Choosing N-representability conditions beyond P, Q and G: 6 electrons in 5 orbitals of the molecule CN=C=CCF with its N–C3 bond stretched to 2.00 Å

The molecule C₄H₆FN (SMILES CN=C=CCF, with its heavy atoms numbered from the left), with its N–C3 bond stretched from 1.21 to 2.00 Å. We keep 6 electrons in 5 localized RHF/6-31G orbitals, and freeze the other 40. Filled in the mean field: 1 = σ(N–C3), 2 = sp(N), 3 = p(N). Empty: 4 = p(C3), 5 = σ*(N–C3).

H = Σ h_pq E_pq + ½ Σ (pq|rs)(E_pq E_rs − δ_qr E_ps), where E_pq = a_p†a_q + b_p†b_q, and a and b annihilate up and down electrons. Our bounds are for this finite model, defined by these rounded integrals, with h_pq = h_qp, (pq|rs) = (qp|rs) = (rs|pq) and all others zero. All energies are in millihartree.
h11 = −2535, h22 = −3244, h33 = −2774, h44 = −1915, h55 = −2799, h12 = −163, h15 = −243, h25 = −116, h34 = 181, h45 = −1
(11|11) = 616, (11|22) = 349, (11|33) = 338, (11|44) = 524, (11|55) = 408, (22|22) = 760, (22|33) = 611, (22|44) = 281, (22|55) = 635, (33|33) = 616, (33|44) = 282, (33|55) = 582, (44|44) = 580, (44|55) = 325, (55|55) = 686
(12|12) = 14, (13|13) = 11, (14|14) = 76, (15|15) = 79, (23|23) = 101, (24|24) = 7, (25|25) = 98, (34|34) = 36, (35|35) = 30, (45|45) = 13
(11|12) = 14, (11|15) = −93, (11|25) = 54, (11|34) = 39, (22|12) = 6, (22|15) = 102, (22|25) = −4, (22|34) = −87, (33|12) = 10, (33|15) = 87, (33|25) = 13, (33|34) = −88, (44|12) = 2, (44|14) = −1, (44|15) = −95, (44|25) = 35, (44|34) = 57, (55|12) = 14, (55|15) = 93, (55|25) = 28, (55|34) = −72
(12|15) = 5, (12|25) = 33, (13|14) = 20, (13|23) = 8, (13|24) = −2, (13|35) = 10, (13|45) = −10, (14|23) = 9, (14|24) = −6, (14|35) = −4, (14|45) = −28, (15|25) = −5, (15|34) = −42, (23|24) = −25, (23|35) = 9, (23|45) = −3, (24|35) = −1, (24|45) = 2, (25|34) = 7, (35|45) = −6

How cheaply can we bound the energy E of the lowest singlet to within 1? The variational 2-RDM (two-electron reduced density matrix) lower bound, or bootstrap, is a semidefinite program. Its unknowns are the one- and two-body moments (expectation values), and it minimizes ⟨H⟩ under conditions that the true state meets. The moments that it finds, the minimizer, need not be those of any state. They can be taken real, and averaged over spin rotations. We start with the sum rules ⟨N⟩ = 6, ⟨E_pq N⟩ = 6⟨E_pq⟩ and ⟨S²⟩ = 0, and with ⟨O†O⟩ ≥ 0 for every O that removes two electrons (the P condition), adds two (Q) or moves one (G). At each step we try further conditions, going on to larger ones, up to a limit, if none gains much. We shortlist them by their results, and from that list keep the cheapest that meets the target, or else the cheapest that gains at least three quarters as much as the best.

For orbital 1, say, n1 = E11, m1 = 2 − n1, S1 is its spin, and z1, s1 and d1 project on zero, single and double occupation. A configuration lists the number of electrons in each orbital. The upper bound comes from a trial state, here the lowest singlet eigenvector, at −10232.26. Its main configurations, with their weights rounded down, are 22200 74.4%, 12111 12.0%, 22110 8.2%, 12201 1.6%, 02220 0.73%, 20202 0.53%. Numbers are computed in floating point unless they are called proved. Proved bounds are rounded outwards. Unproved energies and gains can be off by 1 in their last digit, as we round them so that they add up. Working uses the printed numbers, an expectation value given without working uses the unrounded moments, and a 0 may be a small number rounded.

Step 1. P, Q and G give −10241.89, which leaves a gap of 9.63. We show a few of the moments, rounded, in units of 10⁻⁴. We mostly pick ones that differ a lot from the trial state's, or that a test below depends on.
moment | meaning | trial state | minimizer
z1 | σ(N–C3) empty | 142 | 246
m1m3 | holes in σ(N–C3) times holes in p(N) | 1304 | 1883
n4n5 | electrons in p(C3) times electrons in σ*(N–C3) | 1355 | 2051
S1·S4 | spin correlation of σ(N–C3) and p(C3) | 278 | 318
S3·S4 | spin correlation of p(N) and p(C3) | −1399 | −1614
E31² | a pair from σ(N–C3) to p(N) | 192 | 274
E51² | a pair from σ(N–C3) to σ*(N–C3) | −1379 | −2127
Against the trial state, the minimizer changes the terms of H that move no electrons by +4.9. Among the others, it saves most on moving a pair from σ(N–C3) to σ*(N–C3) (−5.9), then an electron from p(N) to p(C3) (−4.0), then a pair from σ(N–C3) to p(C3) (−2.1).
With K = n4 + n5 electrons excited, ⟨K(K − 1)⟩/⟨K⟩ would be 1 for double excitations alone. It is 0.80 in the trial state and 1.12 in the minimizer, whose excitations come in larger bunches.

Erdahl's T1 condition is ⟨O†O + OO†⟩ ≥ 0 for any sum O of products of three annihilators. The three-body terms cancel. T2 is like T1, but for products of a creator followed by two annihilators. The negative eigenvalues of the whole T1 matrix, over spin orbitals, add up to −2160 in those units, with most weight on products of the orbitals 144 (13%), 145 (10%), 134 (10%) and 335 (9%). Those of T2 add up to −13474, led by 3†14 (8%), 4†35 (7%), 1†34 (5%) and 3†15 (5%).

To find the numbered tests, we scan thousands of simple inequalities at the minimizer, and pick a few that it breaks, favouring short ones with a large estimated gain. For contrast, we sometimes add one that it meets.

(1) Let T = S1 + S2 + S5, the spin of σ(N–C3), sp(N) and σ*(N–C3), and X = s5 − s1 − s2. If just 5 is singly occupied, X = 1 and a spin is left over, so T² ≥ ¾. Otherwise X ≤ 0. So T² ≥ ¾X.
⟨T² − ¾X⟩ = ⟨(3/2) s1 + (3/2) s2 + 2 S1·S2 + 2 S1·S5 + 2 S2·S5⟩ = (3/2)(1280) + (3/2)(62) + 2(0) + 2(−910) + 2(−37) = 119, so it holds. The trial state gives 366.

(2) W = 3 S1·S5 − 5 S1·S4 vanishes unless σ(N–C3) has an unpaired electron. If only orbital 5 has one too, W ≥ −9/4, and if only 4 has, W ≥ −5/4. If both have, W is −½ in the quartet and −3 or 4 in the doublets. So W ≥ −3 s1.
⟨3 s1 + 3 S1·S5 − 5 S1·S4⟩ = 3(1280) + 3(−910) − 5(318) = −480, which is impossible. The trial state gives 200.

(3) An orbital that is empty or doubly occupied acts as a spin ½ (Anderson's pseudospin), which adding a pair flips. W = ¼[(n1 − 1)(n3 − 1) + (E13² + E31²)] is a product of the pseudospins of σ(N–C3) and p(N). It is ¼ or −¾ if neither is singly occupied, and otherwise 0. So W ≤ ¼(1 − s3).
⟨¼(1 − s3) − W⟩ = ⟨¼ m1 + ½ z3 − ¼ m1m3 − ½ E31²⟩ = ¼(1773) + ½(141) − ¼(1883) − ½(274) = −94, which is impossible. The trial state gives 51.

T2′ extends T2 by letting each of its two squares add its own single annihilators, on any of the same orbitals, to O. Braces limit O to some orbitals. Three sets in braces give the orbitals for each of O's three factors. Doublet or quartet limits O to that spin. We can ask that a few orbitals have a positive reduced density matrix, with only the electron numbers and spins that the other orbitals can complete. Its higher moments are new unknowns, shared with any other condition on those orbitals.
A condition's cost is its number of Lagrange multipliers: one for an equation or inequality, and r(r + 1)/2 for each spin block with r rows, which makes 1000 for P, Q and G. Its least eigenvalue is that of its matrix at the current minimizer, in the moments' units, with a row for each distinct product of operators. Its gain is the rise in the bound when we add it and solve again. A density matrix has a row for each allowed state. Higher moments are chosen to make the least eigenvalue as large as possible, even where kept conditions share them.
To search for good orbitals for a type of condition, we estimate the gains of many choices, solve with up to three of the most promising, and list the best. Other candidates may just take the orbitals of a numbered test. In all we solve with 17 conditions, and list 8.
condition | cost | least eigenvalue | gain
(1) alone | 1 | – | 0.00
density matrix of {1,3} | 15 | −47 | 0.53
(3) for every choice of orbitals | 20 | – | 0.65
T1 on {1,4,5} | 37 | −143 | 1.95
quartet T2 on {3,4,5} | 45 | −196 | 2.42
T2 on {3,4}†{4}{1,5} | 46 | −201 | 2.29
(2) for every choice of orbitals | 60 | – | 0.97
T2′ on {1,3} | 81 | −100 | 0.16
We keep T1 on {1,4,5}, and the gap falls to 7.68.

Step 2.
moment | meaning | trial state | minimizer
m1 | holes in σ(N–C3) | 1680 | 1783
m3n4 | holes in p(N) times electrons in p(C3) | 2385 | 2932
n4n5 | electrons in p(C3) times electrons in σ*(N–C3) | 1355 | 1926
E43 | an electron from p(N) to p(C3) | 3693 | 3697
E51 | an electron from σ(N–C3) to σ*(N–C3) | 2582 | 2703
⟨K(K − 1)⟩/⟨K⟩ is 1.04, against 0.80 in the trial state.

The negative eigenvalues of T1 add up to −1822, led by 144 (11%), 344 (9%), 155 (8%) and 134 (8%). Those of T2 add up to −11476, led by 3†14 (6%), 1†34 (5%), 5†34 (5%) and 4†35 (5%).

(4) This tests the amplitude for moving a pair from σ(N–C3) to p(C3) with the T2′ operators u = n4a1, v = m3a1 and w = E14a4, writing (u,v) for ⟨u†v + vu†⟩.
(u,u) = ⟨n4 + 2 d4⟩ = 2660 + 2(207) = 3074
(v,v) = ⟨m3 + 2 z3⟩ = 2547 + 2(166) = 2879
(w,w) = ⟨1 − ½ m1 − n4 + d4 + ½ m1n4⟩ = 10000 − ½(1783) − 2660 + 207 + ½(1857) = 7584
(u,v) = ⟨m3n4⟩ = 2932
(u,w) = ⟨−E41²⟩ = 1505
(v,w) = 0
For O = 5u − 5v − w, (O,O) = 25(3074) + 25(2879) + 7584 − 50(2932) − 10(1505) + 10(0) = −5241, which is impossible. The trial state gives 4048. Mixing in 5241/9289 ≈ 56% of the trial state would repair it, so alone it can close at most that much of the gap.

We solve with 14 conditions, and list 6.
condition | cost | least eigenvalue | gain
(4) alone | 1 | – | 0.19
(4) with any coefficients | 6 | −103 | 0.19
T1 on {1,3,4} | 37 | −70 | 0.55
T2 on {1,2} | 39 | −7.5 | 0.00
quartet T2 on {3,4,5} | 45 | −136 | 0.91
quartet T2 on {1,3,4,5}†{1,5}{4,5} | 78 | −91 | 2.67
We keep quartet T2 on {1,3,4,5}†{1,5}{4,5}, and the gap falls to 5.01.

Step 3.
moment | meaning | trial state | minimizer
m2n4 | holes in sp(N) times electrons in p(C3) | 67 | 244
n4n5 | electrons in p(C3) times electrons in σ*(N–C3) | 1355 | 1758
S1·S5 | spin correlation of σ(N–C3) and σ*(N–C3) | −866 | −980
E51 | an electron from σ(N–C3) to σ*(N–C3) | 2582 | 2777
E51² | a pair from σ(N–C3) to σ*(N–C3) | −1379 | −1662
⟨K(K − 1)⟩/⟨K⟩ is 0.95, against 0.80 in the trial state.

The negative eigenvalues of T1 add up to −1042, led by 355 (14%), 114 (10%), 344 (9%) and 155 (8%). Those of T2 add up to −6797, led by 5†14 (7%), 1†35 (6%), 4†15 (4%) and 5†34 (4%).

We solve with 19 conditions, and list 8.
condition | cost | least eigenvalue | gain
T2 on {1,2} | 39 | −5.5 | 0.00
quartet T2 on {1,3,4} | 45 | −30 | 0.17
quartet T2 on {3,4,5} | 45 | −35 | 0.15
T2′ on {1,2} | 81 | −6.9 | 0.01
T2 on {5}†{3,4}{1,2,5} | 99 | −89 | 0.46
quartet T2 on {1,2,3,4,5}†{1,4}{3,4} | 120 | −66 | 0.69
T1 on {1,3,4,5} | 220 | −94 | 1.02
quartet T2 on {1,3,4,5} | 300 | −120 | 1.73
We keep quartet T2 on {1,3,4,5}, and the gap falls to 3.28.

Step 4.
moment | meaning | trial state | minimizer
n4 | electrons in p(C3) | 2404 | 2582
z2 | sp(N) empty | 55 | 73
m2n4 | holes in sp(N) times electrons in p(C3) | 67 | 220
E51 | an electron from σ(N–C3) to σ*(N–C3) | 2582 | 2726
E41E42 | electrons from σ(N–C3) to p(C3) and from sp(N) to p(C3) | 338 | 628
Against the trial state, the minimizer changes the terms of H that move no electrons by +10.5. Among the others, it saves most on moving an electron from σ(N–C3) to σ*(N–C3) (−6.0).

The negative eigenvalues of T1 add up to −285, led by 155 (22%), 144 (10%), 145 (8%) and 125 (7%). Those of T2 add up to −2327, led by 1†15 (5%), 2†24 (4%), 2†15 (4%) and 1†24 (4%).

(5) This tests the amplitude for moving an electron from σ(N–C3) to sp(N) with the T2′ operators u = a2E21, v = m2a1, w = m1a2 and x = E24a4.
(u,u) = ⟨m2 − z2 − 2 S1·S2⟩ = 170
(v,v) = ⟨m2 + 2 z2⟩ = 384
(w,w) = ⟨m1 + 2 z1⟩ = 2101
(x,x) = ⟨1 − ½ m2 − n4 + d4 + ½ m2n4⟩ = 7590
(u,v) = ⟨½ m2 + z2⟩ = 192
(u,w) = ⟨E21 − ½ m2E21 + E21m1⟩ = 488
(u,x) = ⟨½ E41E42⟩ = 314
(v,w) = ⟨½ E21 + ½ m2E21 + ½ E21m1⟩ = 271
(v,x) = ⟨−½ E41E42⟩ = −314
(w,x) = 0
For O = 17u − 7v − 3w − x, (O,O) = 289(170) + 49(384) + 9(2101) + 7590 − 238(192) − 102(488) − 34(314) + 42(271) + 14(−314) + 6(0) = −4717, which is impossible. The trial state gives 7279.

We solve with 19 conditions, and list 10.
condition | cost | least eigenvalue | gain
T1 on {1,2,3} | 37 | 7437 | 0.00
T2 on {1,2} | 39 | −11 | 0.03
(5) for every choice of orbitals | 60 | – | 0.04
T2′ on {1,2} | 81 | −13 | 0.05
density matrix of {1,2,4} | 91 | −3.9 | 0.49
T1 on {1,3,4,5} | 220 | −2.7 | 0.01
quartet T2 on {1,2,4,5} | 300 | −20 | 0.33
T2 on {1,2}†{3,4}{1,2,5} | 378 | −24 | 0.38
T2′ on {1,2}†{3,4}{1,2,5} | 673 | −24 | 0.38
all of T1 | 875 | −45 | 1.07
The last addition has raised the gain of T2′ on {1,2} from 0.01 to 0.05. We keep all of T1, and the gap falls to 2.21.

Step 5.
moment | meaning | trial state | minimizer
n5 | electrons in σ*(N–C3) | 1759 | 1878
S1·S5 | spin correlation of σ(N–C3) and σ*(N–C3) | −866 | −935
S3·S4 | spin correlation of p(N) and p(C3) | −1399 | −1485
E51 | an electron from σ(N–C3) to σ*(N–C3) | 2582 | 2694
E41E53 | electrons from σ(N–C3) to p(C3) and from p(N) to σ*(N–C3) | −688 | −945

The negative eigenvalues of T2 add up to −795, led by 2†23 (6%), 2†24 (6%), 2†12 (5%) and 1†24 (5%).

We solve with 24 conditions, and list 11.
condition | cost | least eigenvalue | gain
quartet T2 on {1,2,5} | 45 | −3.1 | 0.02
density matrix of {1,2,4} | 91 | −0.85 | 0.07
quartet T2 on {1,2}†{1,3,4,5}{2,3,4,5} | 210 | −14 | 0.24
density matrices of {1,2,3}, {1,2,4}, {1,2,5} and {1,3,4} | 364 | −1.0 | 0.25
density matrix of {1,3,4,5} | 475 | −1.3 | 0.76
T2′ on {1,2,5} | 606 | −5.8 | 0.08
T2 on {1,2,5}†{3,4}{1,2,5} | 837 | −18 | 0.30
quartet T2 | 1275 | −27 | 0.62
T2 on {1,2,5}†{1,3,4}{2,4,5} | 1626 | −11 | 0.28
T2′ on {1,3,4,5} | 2928 | −13 | 0.28
T2′ on {1,2,3,5}†{1,4,5}{1,2,3,4,5} | 5131 | −35 | 1.29
The last addition has cut the gain of the density matrix of {1,2,4} from 0.49 to 0.07. We keep T2′ on {1,2,3,5}†{1,4,5}{1,2,3,4,5}, and the gap falls to 0.92.

These five additions cost 6421, and meet the target. Leaving out each addition in turn would lose 0.00, 0.00, 0.00, 0.03 and 1.29. So all of T1, the costliest that the target can spare, could now be dropped, which would save 875 and leave a gap of 0.95. For comparison, P, Q and G would leave 2.27 with all of T1 at a cost of 875, or 0.30 with all of T2′ at a cost of 10455.

For the conditions that we kept, the Lagrange multipliers write H as a constant plus terms with nonnegative expectation values (a sum-of-squares certificate, too long to print). Rounding them and the trial state, checking in exact arithmetic and rounding the result outwards proves −10233.18 ≤ E ≤ −10232.25.
Evaluating the certificate in the trial state shows where the remaining gap is, rounded so as to add up: 0.09 in P, 0.05 in Q, 0.47 in G, 0.02 in all of T1 and 0.29 in T2′ on {1,2,3,5}†{1,4,5}{1,2,3,4,5}. The other conditions have under 0.01 each.